Weighted clusters for the spin-1 Heisenberg model on the Shastry–Sutherland lattice, J = (1, 1)

Spins 1 sit on the infinite Shastry–Sutherland lattice (a square lattice with orthogonal diagonal dimers, equivalent to the tiling 3².4.3.4). Its 2D cell has four sites (A1 to A4), and A2(−1,0) is A2 shifted by (−1,0) cells. Each cell's ten bonds form two symmetry classes:
class 1, J₁ = 1: A1–A2, A1–A2(−1,0), A1–A3, A1–A3(0,1), A2–A4, A2–A4(0,1), A3–A4, A3–A4(−1,0) (making a connected net)
class 2, J₂ = 1: A1–A4(−1,1), A2–A3 (making dimers)
H = Σ J Sᵢ·Sⱼ counts each bond once, with ħ = 1. Bound the ground-state energy per site, e.

Bounds are rounded outwards (lower ones down, upper ones up), and a tiny safety margin can shift even round values. Unless stated otherwise, gaps and percentages come from the printed numbers.

Let c₁, c₂ be the means of ⟨S·S⟩ over each class. Then e = 2c₁ + 0.5 c₂. Adding angular momenta shows 4c₁ ≥ −5 on a four-arm star (A1, A2, A3, A2(−1,0), A3(0,1)) and 2c₁ + c₂ ≥ −3 on a triangle (A1, A2, A3). Multiplying by 0.25 and 0.5 and summing gives e ≥ −2.7500.

Any state bounds e from above. These repeat a unit along the given cell vectors, perhaps with commuting or disjoint gates on top, so that interval arithmetic can evaluate them on the infinite lattice.
optimized unit | repeated by | e ≤
four unentangled spins | (1,0) (0,1) | −1.5 + 10⁻⁶
four spins with 10 commuting gates exp(−iθSᶻSᶻ), one a bond, in local axes | (1,0) (0,1) | −1.8030
two 10-site clusters | (2,−3) (1,1) | −1.7479
two 10-site clusters joined by five 3-site gates | (2,−3) (1,1) | −1.8411

For Anderson's cluster bound, spread one cell's total couplings, 8 for c₁ and 2 for c₂, over the matching terms in a cluster, to make an operator W. Averaged over its symmetry copies, ⟨W⟩ = 4e in the ground state, so e ≥ λ/4 for its lowest eigenvalue λ. The weights can be tuned, and other terms added with weights that cancel over equivalent places, since neither changes that average. These are six of 42 clusters tried with tuned weights, each the best trade-off of bound and simplicity in its size range, except V, picked as a weaker contrast:
I, a class-1 bond with two of its seven neighbours: A1, A2, A3, A3(0,1)
II, a class-1 bond with three of its seven neighbours: A1, A2, A3, A4(0,1), A1(1,0)
III, A1 with its five neighbours and one further site: A1, A4(−1,1), A2, A3, A4, A2(−1,0), A3(0,1)
IV, a class-2 bond with its six neighbours: A1, A4(−1,1), A2(−1,0), A3(0,1), A2, A3, A2(−1,1), A3(−1,1)
V, a class-2 bond with four of its six neighbours and two further sites: A1, A4(−1,1), A2, A3, A2(−1,1), A3(−1,1), A4, A1(−1,1)
VI, a class-1 square with six of its eight neighbours: A1, A2, A4(0,1), A3(0,1), A1(1,0), A3, A2(0,1), A4(−1,1), A2(−1,0), A3(1,1)

The table has certified lower bounds on e, with the number of free weights in brackets. The gap is from a row's best bound to the best trial state's energy, relative to that energy's magnitude, 1.8411.
cluster | sites | bonds by class | equal weights | tuned weights | added pair terms | added four-site terms | gap | seconds
I | 4 | 3+1 | −2.5001 | −2.3449 (2) | −2.2668 (4) | none free | 23% | <0.1
II | 5 | 4+2 | −2.3647 | −2.1990 (4) | −2.1921 (10) | −2.1921 (11) | 19% | 0.2
III | 7 | 8+2 | −2.2178 | −2.0413 (4) | −2.0376 (10) | −2.0375 (12) | 11% | 0.9
IV | 8 | 8+3 | −2.1693 | −2.0377 (2) | −2.0348 (4) | none free | 11% | 0.7
V | 8 | 8+3 | −2.7255 | −2.3565 (2) | −2.3393 (4) | none free | 27% | 0.8
VI | 10 | 12+4 | −2.2192 | −2.0132 (6) | −1.9797 (28) | not run | 7.5% | 36
On VI, tuned weights close 54% of the gap from −2.2192 and added pair terms 8.9%. The 7 sites of III beat the 8 of V by 0.3018.

Number the sites of VI from 1 to 10. Each row's terms share its weight evenly.
for | terms | equal weight | mean in a ground state of that W | tuned weight
c₁ | 1–2, 3–4 | 4/3 | −0.362 | 1.95
c₁ | 1–4, 2–3 | 4/3 | −1.245 | 1.8
c₁ | 1–6, 3–7 | 4/3 | −0.946 | 1.63
c₁ | 1–9, 3–10 | 4/3 | −1.248 | 1.53
c₁ | 2–5, 4–8 | 4/3 | −1.364 | 0.68
c₁ | 5–10, 8–9 | 4/3 | −1.574 | 0.41
c₂ | 1–8, 3–5 | 1 | 0.891 | 1.07
c₂ | 2–6, 4–7 | 1 | −0.782 | 0.93
Equal weights let c₁ be −1.574 on 5–10 but −0.362 on the equivalent 1–2. Tuning gives these two terms the weights 0.21 and 0.98, and both means become −1.169 in a mixture of the tuned W's lowest states. For total Sᶻ = 0, 1, 2, 3, 4, W's lowest levels are −8.0530, −8.0530, −8.0530, −8.0525, −8.0327, and no other sector goes below the least of them. With these rounded weights, interval Cholesky factorization proves W ≥ −8.0530, so e ≥ −2.0133. The table's −2.0132 comes from a separate certificate, with the weights tuned to seven decimals.

That optimum still tells apart operators that the lattice makes equivalent. Added terms equalize the sets (a), (b) and (c) in turn, each the best of up to four tried, using seven of the 22 further free weights.
set | added terms | mean just before its turn | weight
(a) | S·S on 1–3 | 0.747 | −0.69
(a) | S·S on 2–4 | 0.885 | 0.2
(a) | S·S on 6–9, 7–10 | 0.822 | 0.49
(b) | S·S on 1–5, 3–8 | 0.543 | −0.96
(b) | S·S on 2–7, 4–6 | 0.757 | 0.29
(b) | S·S on 2–9, 4–10 | 0.810 | 0.67
(c) | S·S on 1–7, 3–6 | −0.501 | −0.16
(c) | S·S on 2–8, 4–5 | −0.534 | 0.09
(c) | S·S on 5–6, 7–8 | −0.717 | −0.2
(c) | S·S on 5–7, 6–8 | −0.332 | 0.27
The eight earlier weights are now 1.72, 1.76, 1.96, 1.83, 0.4, 0.33, 1.45, 0.55. With this rounding, W ≥ −7.9463, so e ≥ −1.9866, a gain of 0.0267. With unrounded weights, the three steps bring 5%, 51% and 44% of the gain. The table's −1.9797 comes from a separate certificate, with all 28 free weights tuned to seven decimals.

The best lower bound is the table's entry for VI with added pair terms, whose certificate isn't printed. So −1.9797 ≤ e ≤ −1.8411, which is 0.3411 to 0.4797 below the unentangled state's −1.5. Diagonalizing 12 sites with periods (1,1) (1,−2) gives an uncertified −1.9555.
uncertified mean | optimum of cluster VI | best trial state | difference × coefficient in e
c₁ | −1.1283 | −1.1257 | 0.0052
c₂ | 0.5539 | 0.8205 | 0.1333
The last column adds up to 0.1385, which differs from cluster VI's gap of 0.1386 owing to rounding.

Retuning cluster IV, without added terms, at other values of J₂ gives these bounds, beside its uncertified means:
J₂ | e ≥ | c₁ | c₂
0.25 | −2.3312 | −1.22 | 0.87
0.5 | −2.2244 | −1.22 | 0.83
0.75 | −2.1246 | −1.20 | 0.76
1.25 | −1.9803 | −1.06 | 0.24
1.5 | −1.9970 | −0.78 | −0.58
2 | −2.2274 | −0.60 | −1.03
Used as a trial state at another J₂, the original ground state has energy e + (0.5 c₂)(J₂ − 1), which can't be below that row's bound. Since e ≤ −1.8411, J₂ = 1.5 gives c₂ ≥ (−1.9970 + 1.8411)/0.25 ≥ −0.624.